Bottom of the lowest band, from local energies, in a body-centred orthorhombic lattice with space group Imma

A particle in the infinite continuum has H = −∇² + V, where

V = 0.3 C₁ − 0.2 C₂
C₁ = cos x cos z
C₂ = sin y sin z

The coordinates are the phases bᵢ·r of the conventional cell's reciprocal basis, so ∇² = ∂x² + 1.5∂y² + 0.5∂z², with energies in units of ħ²b₁²/2m. Reciprocal vectors G = (h, j, l) have integer entries with h + j + l even, and |G|² = h² + 1.5j² + 0.5l². Bound the least energy E₀, which is measured from V's mean.

Bounds are rounded outwards (lower ones down, upper ones up). Percentages come from the printed numbers.

Term by term V ≥ −(0.3×1 + 0.2×1) = −0.5, and subdividing the cell proves V ≥ v = −0.361. To improve on E₀ ≥ −0.361, write H = (∇ + ∇S)†·(∇ + ∇S) + ε, with S real and periodic. Here ε = V + ∇²S − |∇S|² is the local energy of exp(−S). The first term is nonnegative and annihilates exp(−S), so min ε ≤ E₀ ≤ max ε (Barta).

Build S from C₁ and C₂. Each symmetrized wave C below has −∇²C = tC, so its coefficient in ∇Cᵢ·∇Cⱼ is that in CᵢCⱼ times (tᵢ + tⱼ − t)/2.

wave | t | size at most
C₁ | 1.5 | 1
C₂ | 2 | 1
C₃ = cos 2z | 2 | 1
C₄ = cos 2x | 4 | 1
C₅ = cos x sin y sin 2z | 4.5 | 1
C₆ = cos 2x cos 2z | 6 | 1
C₇ = cos 2y | 6 | 1
C₈ = cos 2y cos 2z | 8 | 1

C₁² = 1/4 + (1/4) C₃ + (1/4) C₄ + (1/4) C₆, so |∇C₁|² = 3/8 + (1/8) C₃ − (1/8) C₄ − (3/8) C₆
C₁C₂ = (1/2) C₅, so ∇C₁·∇C₂ = −(1/4) C₅
C₂² = 1/4 − (1/4) C₃ − (1/4) C₇ + (1/4) C₈, so |∇C₂|² = 1/2 − (1/4) C₃ + (1/4) C₇ − (1/2) C₈

For S = s₁C₁ + s₂C₂, ε has mean −0.375 s₁² − 0.5 s₂², and its terms include C₁ times 0.3 − 1.5 s₁ and C₂ times −0.2 − 2 s₂.

The coefficients 0.2 and −0.1 would make ∇²S cancel V. Taking just that, S = 0.2 C₁ − 0.1 C₂ gives
ε = −0.02 − 0.0025 C₃ + 0.005 C₄ − 0.01 C₅ + 0.015 C₆ − 0.0025 C₇ + 0.005 C₈.
The waves add up to at most 0.04000 in size, so E₀ ≥ −0.0600.

Tuned for the true minimum, S = 0.19 C₁ − 0.096 C₂ gives
ε = −0.0181455 + 0.015 C₁ − 0.008 C₂ − 0.0022085 C₃ + 0.0045125 C₄ − 0.00912 C₅ + 0.0135375 C₆ − 0.002304 C₇ + 0.004608 C₈.
At (π/2, π/2, 0), ε ≈ −0.0407, and subdivision proves −0.0424 ≤ ε ≤ 0.017 everywhere.

Since min ε is concave in S, it can be maximized numerically, and then proved by subdivision. The listed waves join S in order of their terms' sizes in the last ε above. The shortfall is measured from the upper end of −0.01985191 ≤ E₀ ≤ −0.01985190, which Ritz's method and a Schur complement give in 758 fully symmetric functions (the ground state is positive, so it has that symmetry).

waves in S | rounded coefficients of C₁, C₂ | E₀ ≥ | relative shortfall | time
C₁ and C₂ | 0.19, −0.097 | −0.0424 | 114% | 95 ms
+ C₅, C₆ | 0.19, −0.098 | −0.0290 | 46% | 0.1 s
+ C₃, C₄, C₇, C₈ | 0.20, −0.099 | −0.0210 | 5.8% | 0.5 s
+ 8 more from the previous row's ε | 0.20, −0.100 | −0.02002 | 0.85% | 1.7 s
+ 16 more from the previous row's ε | 0.20, −0.100 | −0.0198581 | 0.031% | 1.0 s

The dual of the first row minimizes the energy over densities subject only to the uncertainty relation ⟨−∇²⟩ ≥ (9/16) ⟨C₁⟩²/⟨3/8 + (1/8) C₃ − (1/8) C₄ − (3/8) C₆⟩ and those for other mixtures of C₁ and C₂. These means are uncertified:

mean of | relaxed density | ground state
C₁ | −0.24 | −0.10
C₂ | 0.047 | 0.049
−∇² | 0.038 | 0.020

Second-order perturbation theory gives −0.3²×(1/4)/1.5 − 0.2²×(1/4)/2 ≈ −0.02000, which is provably too low, by about 0.75% of |E₀|.